The best shape of cluster for the t–J model on the martini lattice at n = 3/4

Spin-½ electrons move on an infinite two-dimensional lattice with sites A, B, C and D in each cell, and the operators c are projected so that no site is doubly occupied. Each cell's bonds, with the far end's cell offset in brackets, are of two types:
  α (spokes): A–B, C–A(1,0), D–A(0,1)
  β (triangles): B–C, B–D, C–D
Each site has three bonds.

  H = Σ_bonds [−t T_ij + J(S_i·S_j − (1/4) n_i n_j)],

with T_ij = Σ_σ (c†_iσ c_jσ + h.c.), n_i = n_i↑ + n_i↓ and S_i the spin at i. Here t = −1 and J = 0.4. There are n = 3/4 electrons per site, or 3 per cell, and e is the ground-state energy per site.

Which of these clusters of five sites gives the highest lower bound on e? Sites are named by position, so B10 is site B of cell (1,0).
  (a) A01 B01 C01 D10 A11
  (b) B01 C01 D10 A11 B11
  (c) B01 C01 B10 D10 A11
  (d) B00 C00 D00 A01 B01
  (e) A00 B00 C00 D00 A01

Bounds are rounded outwards (lower ones down, upper ones up). Gaps come from the printed numbers.

Averaging a ground state over the lattice's symmetries keeps its energy and gives equivalent terms equal means. The equivalent sites are B ~ C ~ D. So if a cluster operator h has the same total coefficient, for each type of term, as one cell of H − μ Σ n_i, then 4e − 3μ = ⟨h⟩, which is at least the lowest level λ of h over all sectors of particle number and Sᶻ. Each bound has its own best μ, and a cluster's means refer to a mixture of the lowest states of h with the right density. A cell has three α bonds and three β bonds, so with the sites numbered as listed, equal weights are:
cluster | bonds | shape | weight of a bond (α, β) | of a site (A, B)
(a) | α 12 35 45, β 23 | path | 1, 3 | 1/2, 1
(b) | α 24 34 45, β 12 | tree | 1, 3 | 1, 3/4
(c) | α 25 45, β 12 34 | path | 3/2, 3/2 | 1, 3/4
(d) | α 34 45, β 12 13 23 | triangle, two dangling sites | 3/2, 1 | 1, 3/4
(e) | α 12 45, β 23 24 34 | triangle, two dangling sites | 3/2, 1 | 1/2, 1

Upper bounds come from trial states. Uncorrelated sites, filled at random, have energy −27/320. A Fermi sea with one fixed spin direction on each site in a tripled cell (a net spin of 0.29 per site, densities that differ by up to 0.20 on equivalent sites) gives e ≤ −0.6186. Separate strips holding 17/18 of the bonds, in matrix-product states of bond dimension 120, give e ≤ −0.7256. A gap is the distance from a lower bound to −0.7256, relative to the energy −27/320 + 0.7256 ≈ 0.6412 gained over the uncorrelated sites.

Each bound is at its best μ. N lists the particle numbers in one optimal mixture, with uncertified probabilities.
cluster | equal weights | optimized weights | gap | N | seconds
(a) | −1.0318 | −0.9497 | 35% | 3 (0.21), 4 (0.79) | 0.1
(b) | −1.0356 | −0.9394 | 33% | 3 (0.25), 4 (0.75) | <0.1
(c) | −0.9633 | −0.9518 | 35% | 3 (0.25), 4 (0.75) | <0.1
(d) | −0.8607 | −0.8387 | 18% | 2 (0.007), 3 (0.236), 4 (0.757) | 0.1
(e) | −0.8724 | −0.8582 | 21% | 3 (0.21), 4 (0.79) | 0.1

Cluster (d) is best either way. Here a cluster with more bonds always gives the better optimized bound. Reweighting helps (b) most, by 0.0962.

The weights of (c), at μ = 1.25, round to
  h = 3(T_25 + T_45)/2 + 3(T_12 + T_34)/2 + 1.2(S_2·S_5 + S_4·S_5)/2 + 1.2(S_1·S_2 + S_3·S_4)/2 − 0.3(n_2 n_5 + n_4 n_5)/2 − 0.3(n_1 n_2 + n_3 n_4)/2 − 1.25 n_5 − 1.08(n_1 + n_3)/2 − 2.67(n_2 + n_4)/2.
With 0, 1, 2, … electrons the lowest levels are about 0.00, −3.79, −6.45, −7.559, −7.557, −6.76. The proved minimum gives e ≥ [−7.5586 + 1.25 × 3]/4 ≥ −0.9522. A separate certificate, not shown, has less rounded coefficients, and its own minimum over all particle numbers gives −0.9518.

The weights of (e), at μ = 0.57, round to
  h = 3(T_12 + T_45)/2 + 1.39(T_23 + T_34)/2 + 1.61 T_24 + 1.2(S_1·S_2 + S_4·S_5)/2 + 1.03(S_2·S_3 + S_3·S_4)/2 + 0.17 S_2·S_4 − 0.3(n_1 n_2 + n_4 n_5)/2 − 0.1(n_2 n_3 + n_3 n_4)/2 − 0.2 n_2 n_4 − 0.57(n_1 + n_5)/2 − 1.85(n_2 + n_4)/2 + 0.14 n_3.
The levels are about 0.00, −3.29, −4.92, −5.145, −5.142, −3.96. The proved minimum gives e ≥ [−5.1453 + 0.57 × 3]/4 ≥ −0.8589. A separate certificate with less rounded coefficients gives −0.8582.

For (d), at μ = 1.06, h is the sum over rows of the coefficient times the average of the operators.
operators | equal share | mean at equal shares (uncertified) | optimized coefficient, rounded
T_ij on α bonds, total 3:
  T_34 | 1/2 | −0.50 | 1.92
  T_45 | 1/2 | −0.40 | 1.08
T_ij on β bonds, total 3:
  T_12 | 1/3 | −0.48 | 0.75
  T_13, T_23 | 2/3 | −0.51 | 2.25
S_i·S_j on α bonds, total 1.2:
  S_3·S_4 | 1/2 | −0.19 | 0.73
  S_4·S_5 | 1/2 | −0.36 | 0.47
n_i n_j on α bonds, total −0.3:
  n_3 n_4 | 1/2 | 0.44 | −0.21
  n_4 n_5 | 1/2 | 0.57 | −0.09
S_i·S_j on β bonds, total 1.2:
  S_1·S_2 | 1/3 | 0.13 | 0.53
  S_1·S_3, S_2·S_3 | 2/3 | −0.02 | 0.67
n_i n_j on β bonds, total −0.3:
  n_1 n_2 | 1/3 | 0.52 | −1.66
  n_1 n_3, n_2 n_3 | 2/3 | 0.44 | 1.36
n_i on B, C and D, total −3.18:
  n_1, n_2 | 1/2 | 0.76 | 0.61
  n_3 | 1/4 | 0.66 | −3.42
  n_5 | 1/4 | 0.82 | −0.37
The terms that leave no choice add −1.06 n_4.
The levels are about 0.00, −4.88, −6.532, −6.534, −6.536, −5.86. The proved minimum gives e ≥ [−6.5365 + 1.06 × 3]/4 ≥ −0.8392. A separate certificate with less rounded coefficients gives −0.8387. Equal weights let ⟨S_3·S_4⟩ exceed ⟨S_4·S_5⟩ by 0.17, and the optimum brings both to about −0.28.

The gap 0.1131 of (d) splits among the terms of H by the difference of their uncertified means:
term | coefficient per site | mean in the bound | in the best trial state | part of the gap
T_ij on α bonds | 0.75 | −0.447 | −0.256 | 0.143
T_ij on β bonds | 0.75 | −0.449 | −0.531 | −0.062
S_i·S_j on α bonds | 0.3 | −0.279 | −0.220 | 0.018
n_i n_j on α bonds | −0.075 | 0.513 | 0.591 | −0.006
S_i·S_j on β bonds | 0.3 | −0.022 | 0.028 | 0.015
n_i n_j on β bonds | −0.075 | 0.506 | 0.443 | 0.005

Two shapes can share H, each adding its own λ. Pairing (d) with (b) gives −0.8276 and with (e) −0.8379, and pairing it with (a) or (c) gains nothing at this precision.

Result: −0.8276 ≤ e ≤ −0.7256, a gap of 16%. The lower bound comes from pairing (d) with (b), by a separate certificate that is not shown. The best mean-field energy found, −0.6186, is too high by 0.1070 to 0.2090.

With J tripled, the optimized bounds become (a) −1.4267, (b) −1.4197, (c) −1.4474, (d) −1.2005 and (e) −1.2732, so the lead is unchanged.